Anticommuting sets for the Ising model in a tilted field on an open chain of three sites

Each site has a spin ½ with Pauli matrices X, Y, Z, and a string is a product of these. Enclose the lowest eigenvalue E₀ of
  (a) H = −4Z₁Z₂ − 4Z₂Z₃ − X₁ − X₂ − X₃ − 2Z₁ − Z₂ − 2Z₃
  (b) H = 2Z₁Z₂ + 2Z₂Z₃ − 5X₁ − 4X₂ − 5X₃ − 2Z₁ − Z₂ − 2Z₃
  (c) H = 3Z₁Z₂ + 3Z₂Z₃ − 4X₁ − 2X₂ − 4X₃ − Z₁ − Z₂ − Z₃

Bounds are rounded outwards (lower ones down, upper ones up). Percentages come from the rounded numbers as printed.

(a) Giving each term its own lowest eigenvalue, E₀ ≥ −16. These terms anticommute:
  Z₁Z₂ with X₁, X₂
  Z₂Z₃ with X₂, X₃
  X₁ with Z₁
  X₂ with Z₂
  X₃ with Z₃
A sum Σ aP of mutually anticommuting strings squares to Σ a², so it is at least −√(Σ a²). Splitting the terms into such groups,
  −X₁ − 2Z₁ ≥ −√(1 + 4) = −√5
  −X₂ − 4Z₁Z₂ ≥ −√(1 + 16) = −√17
  −X₃ − 4Z₂Z₃ ≥ −√(1 + 16) = −√17
  −Z₂ − 2Z₃ ≥ −3 (term by term)
and E₀ ≥ −3 − √5 − 2√17 ≥ −13.4823.

Putting a = ⟨P⟩ gives Σ⟨P⟩² ≤ 1 on any such set. These inequalities can be added with weights, even where the sets overlap. The weighted sets
  6 × {X₁, Z₁}
  3 × {X₂, Z₂}
  7 × {Z₁Z₂, X₁}
  5 × {Z₁Z₂, X₂}
  6 × {X₃, Z₃}
  5 × {Z₂Z₃, X₂}
  7 × {Z₂Z₃, X₃}
add up to 12⟨Z₁Z₂⟩² + 12⟨Z₂Z₃⟩² + 13⟨X₁⟩² + 13⟨X₂⟩² + 13⟨X₃⟩² + 6⟨Z₁⟩² + 3⟨Z₂⟩² + 6⟨Z₃⟩² ≤ 39. By Cauchy–Schwarz, with each squared coupling divided by its coefficient in that sum,
  ⟨H⟩² ≤ 39·(16/12 + 16/12 + 1/13 + 1/13 + 1/13 + 4/6 + 1/3 + 4/6) = 178,
so E₀ ≥ −√178 ≥ −13.3417.

For an upper bound, take the state (unnormalized, with Z = 1 on ↑):
  7|↑↑↑⟩ + |↑↑↓⟩ + |↓↑↑⟩ on sites 1, 2 and 3, with ⟨X₁⟩ = ⟨X₃⟩ = 14/51, ⟨Z₁⟩ = ⟨Z₃⟩ = ⟨Z₁Z₂⟩ = ⟨Z₂Z₃⟩ = 49/51, ⟨X₂⟩ = 0, ⟨Z₂⟩ = 1
This gives ⟨H⟩ = −4·(49/51) − 4·(49/51) − 14/51 − 14/51 − 2·(49/51) − 1 − 2·(49/51) = −667/51 ≤ −13.0784.

Hence −13.3417 ≤ E₀ ≤ −13.0784, a gap of 2.0% of the trial energy's depth below the spectrum's mean (at 0). Numerically (uncertified) E₀ ≈ −13.2224, so the upper bound has 55% of the slack. In the numerical ground state the sets have Σ⟨P⟩² ≈ 1.00, 1.00, 0.99, 0.97, 1.00, 0.97, 0.99. Equality in the bound would need, among other things, ⟨X₂⟩ ≈ 0.22, ⟨X₁⟩ ≈ 0.22 and ⟨X₃⟩ ≈ 0.22, where that state has 0.11, 0.17 and 0.17.

(b) Term by term, E₀ ≥ −23. Grouping the terms,
  −5X₁ − 2Z₁ ≥ −√(25 + 4) = −√29
  −4X₂ + 2Z₁Z₂ ≥ −√(16 + 4) = −2√5
  −5X₃ − 2Z₃ ≥ −√(25 + 4) = −√29
  −Z₂ + 2Z₂Z₃ ≥ −3 (term by term)
and E₀ ≥ −3 − 2√5 − 2√29 ≥ −18.2425.

The weighted sets
  3 × {X₁, Z₁}
  2 × {X₂, Z₂}
  2 × {Z₁Z₂, X₁}
  1 × {Z₁Z₂, X₂}
  3 × {X₃, Z₃}
  1 × {Z₂Z₃, X₂}
  2 × {Z₂Z₃, X₃}
add up to 3⟨Z₁Z₂⟩² + 3⟨Z₂Z₃⟩² + 5⟨X₁⟩² + 4⟨X₂⟩² + 5⟨X₃⟩² + 3⟨Z₁⟩² + 2⟨Z₂⟩² + 3⟨Z₃⟩² ≤ 14. By Cauchy–Schwarz,
  ⟨H⟩² ≤ 14·(4/3 + 4/3 + 25/5 + 16/4 + 25/5 + 4/3 + 1/2 + 4/3) = 833/3,
so E₀ ≥ −7√51/3 ≥ −16.6634.

For an upper bound, take the state:
  5|↑↑↑⟩ + 4|↑↑↓⟩ + 7|↑↓↑⟩ + 4|↑↓↓⟩ + 4|↓↑↑⟩ + 3|↓↑↓⟩ + 4|↓↓↑⟩ + 2|↓↓↓⟩ on sites 1, 2 and 3, with ⟨X₁⟩ = ⟨X₃⟩ = 136/151, ⟨Z₁⟩ = ⟨Z₃⟩ = 61/151, ⟨X₂⟩ = 146/151, ⟨Z₂⟩ = −19/151, ⟨Z₁Z₂⟩ = ⟨Z₂Z₃⟩ = −29/151
This gives ⟨H⟩ = 2·(−29/151) + 2·(−29/151) − 5·(136/151) − 4·(146/151) − 5·(136/151) − 2·(61/151) + 19/151 − 2·(61/151) = −2285/151 ≤ −15.1324.

Hence −16.6634 ≤ E₀ ≤ −15.1324, a gap of 10% of the trial energy's depth below the spectrum's mean (at 0). Numerically E₀ ≈ −15.1643, so the lower bound has 98% of the slack. In the ground state the sets have Σ⟨P⟩² ≈ 0.96, 0.93, 0.87, 0.96, 0.96, 0.96, 0.87. Equality in the bound would need, among other things, ⟨Z₁Z₂⟩ ≈ −0.56, ⟨Z₂Z₃⟩ ≈ −0.56 and ⟨Z₂⟩ ≈ 0.42, where that state has −0.22, −0.22 and −0.11.

(c) Term by term, E₀ ≥ −19. Grouping the terms,
  −4X₁ + 3Z₁Z₂ ≥ −√(16 + 9) = −5
  −2X₂ − Z₂ ≥ −√(4 + 1) = −√5
  −4X₃ + 3Z₂Z₃ ≥ −√(16 + 9) = −5
  −Z₁ − Z₃ ≥ −2 (term by term)
and E₀ ≥ −12 − √5 ≥ −14.2361.

The weighted sets
  2 × {X₁, Z₁}
  2 × {X₂, Z₂}
  5 × {Z₁Z₂, X₁}
  1 × {Z₁Z₂, X₂}
  2 × {X₃, Z₃}
  1 × {Z₂Z₃, X₂}
  5 × {Z₂Z₃, X₃}
add up to 6⟨Z₁Z₂⟩² + 6⟨Z₂Z₃⟩² + 7⟨X₁⟩² + 4⟨X₂⟩² + 7⟨X₃⟩² + 2⟨Z₁⟩² + 2⟨Z₂⟩² + 2⟨Z₃⟩² ≤ 18. By Cauchy–Schwarz,
  ⟨H⟩² ≤ 18·(9/6 + 9/6 + 16/7 + 4/4 + 16/7 + 1/2 + 1/2 + 1/2) = 1269/7,
so E₀ ≥ −13.4643.

For an upper bound, take the state:
  2|↑↑↑⟩ + 2|↑↑↓⟩ + 4|↑↓↑⟩ + 2|↑↓↓⟩ + 2|↓↑↑⟩ + 3|↓↑↓⟩ + 2|↓↓↑⟩ + |↓↓↓⟩ on sites 1, 2 and 3, with ⟨X₁⟩ = ⟨X₃⟩ = 20/23, ⟨Z₁⟩ = ⟨Z₃⟩ = 5/23, ⟨X₂⟩ = 19/23, ⟨Z₂⟩ = −2/23, ⟨Z₁Z₂⟩ = ⟨Z₂Z₃⟩ = −10/23
This gives ⟨H⟩ = 3·(−10/23) + 3·(−10/23) − 4·(20/23) − 2·(19/23) − 4·(20/23) − 5/23 + 2/23 − 5/23 = −266/23 ≤ −11.5652.

Hence −13.4643 ≤ E₀ ≤ −11.5652, a gap of 16% of the trial energy's depth below the spectrum's mean (at 0). Numerically E₀ ≈ −11.6229, so the lower bound has 97% of the slack. In the ground state the sets have Σ⟨P⟩² ≈ 0.80, 0.66, 0.96, 0.85, 0.80, 0.85, 0.96. Equality in the bound would need, among other things, ⟨Z₂⟩ ≈ 0.67, ⟨Z₁Z₂⟩ ≈ −0.67 and ⟨Z₂Z₃⟩ ≈ −0.67, where that state has −0.15, −0.47 and −0.47.